A sum of squares for a Heisenberg magnet on a graph of five sites and seven bonds

Site i has spin sᵢ and spin vector Sᵢ (ħ = 1). Enclose the lowest eigenvalue E₀ of
  H = 3S₁·S₂ + 2S₁·S₃ + 2S₂·S₃ + S₂·S₄ + S₂·S₅ + 3S₃·S₄ + 3S₃·S₅, with all spins 1/2

Bounds are rounded outwards (lower ones down, upper ones up). Percentages come from the rounded numbers as printed.

The aim is to write the energy as a constant plus squares A†A, whose means cannot be negative. Write [i j] for 4Sᵢ·Sⱼ. For spins ½, [i j]² = 3 − 2[i j] and [i j][j k] + [j k][i j] = 2[i k]. H is unchanged by the site permutation (4 5). Average the ground state over the group that this generates, and write ≃ between operators that then have equal means. Let K = 4H ≃ 3[1 2] + 2[1 3] + 2[2 3] + 2[2 4] + 6[3 4], and take
  A₁ = 4 + [1 3] + [2 3] + [3 4] + [3 5]
    A₁² = 28 + 6[1 3] + 6[2 3] + 6[3 4] + 6[3 5] + 2[1 2] + 2[1 4] + 2[1 5] + 2[2 4] + 2[2 5] + 2[4 5] ≃ 28 + 6[1 3] + 6[2 3] + 12[3 4] + 2[1 2] + 4[1 4] + 4[2 4] + 2[4 5]
  A₂ = 8 + 2[1 2] + [2 4] + [2 5]
    A₂² = 82 + 24[1 2] + 14[2 4] + 14[2 5] + 4[1 4] + 4[1 5] + 2[4 5] ≃ 82 + 24[1 2] + 28[2 4] + 8[1 4] + 2[4 5]
  A₃ = 6 + 2[1 2] − [1 3] − 2[1 4]
    A₃² = 63 + 16[1 2] − 14[1 3] − 32[1 4] − 4[2 3] − 8[2 4] + 4[3 4]
Let W = 23A₁² + A₂² + 3A₃², and compare it with the energy term by term:
operator | coefficient in W | in 48K
[1 2] | 23·2 + 24 + 3·16 = 118 | 144
[1 3] | 23·6 + 3·(−14) = 96 | 96
[2 3] | 23·6 + 3·(−4) = 126 | 96
[2 4] | 23·4 + 28 + 3·(−8) = 96 | 96
[3 4] | 23·12 + 3·4 = 288 | 288
[1 4] | 23·4 + 8 + 3·(−32) = 4 | 0
[4 5] | 23·2 + 2 = 48 | 0
1 | 23·28 + 82 + 3·63 = 915 | 0
So 48K ≃ W − 915 + 26[1 2] − 30[2 3] − 4[1 4] − 48[4 5]. As ⟨W⟩ ≥ 0 and each bracket is −3 or 1, 4E₀ ≥ (−915 − 78 − 30 − 4 − 48)/48 = −1075/48 ≥ −22.3959.

For an upper bound, take 3a + 2b − c + d, where a = (1,2)(3,4), b = (1,2)(3,5), c = (2,4)(3,5), d = (1,3)(2,5) are products of singlets (↑↓ − ↓↑)/√2, with the free spin up. Between two of them, Sᵢ·Sⱼ is −3/4 or 3/4 times the overlap if their bonds link i to j in an odd or even number of steps, and otherwise 0. So
  ⟨a|H|a⟩ = (3/4)(−3 − 3) = −9/2
  ⟨a|b⟩ = 1/2, ⟨a|H|b⟩ = (3/8)(−3 − 3 − 3) = −27/8
  ⟨a|c⟩ = −1/4, ⟨a|H|c⟩ = (−3/16)(−3 − 2 + 2 − 1 − 1 − 3 − 3) = 33/16
  ⟨a|d⟩ = 1/4, ⟨a|H|d⟩ = (3/16)(−3 − 2 + 2 − 1 − 1 − 3 − 3) = −33/16
  ⟨b|H|b⟩ = (3/4)(−3 − 3) = −9/2
  ⟨b|c⟩ = −1/2, ⟨b|H|c⟩ = (−3/8)(−3 − 1 − 3) = 21/8
  ⟨b|d⟩ = 1/2, ⟨b|H|d⟩ = (3/8)(−3 − 2 + 2 − 1 − 3) = −21/8
  ⟨c|H|c⟩ = (3/4)(−1 − 3) = −3
  ⟨c|d⟩ = −1/4, ⟨c|H|d⟩ = (−3/16)(−3 − 2 + 2 − 1 − 1 − 3 − 3) = 33/16
  ⟨d|H|d⟩ = (3/4)(−2 − 1) = −9/4
and ⟨H⟩ = [9·(−9/2) + 12·(−27/8) − 6·(33/16) + 6·(−33/16) + 4·(−9/2) − 4·(21/8) + 4·(−21/8) − 3 − 2·(33/16) − 9/4]/[9 + 12·(1/2) − 6·(−1/4) + 6·(1/4) + 4 − 4·(−1/2) + 4·(1/2) + 1 − 2·(−1/4) + 1] = −411/76 ≤ −5.4078.

Hence −5.5990 ≤ E₀ ≤ −5.4078, a gap of 3.5% of the trial energy's depth below the spectrum's mean (at 0). Numerically (uncertified) E₀ ≈ −5.4131, so the lower bound has 97% of the slack.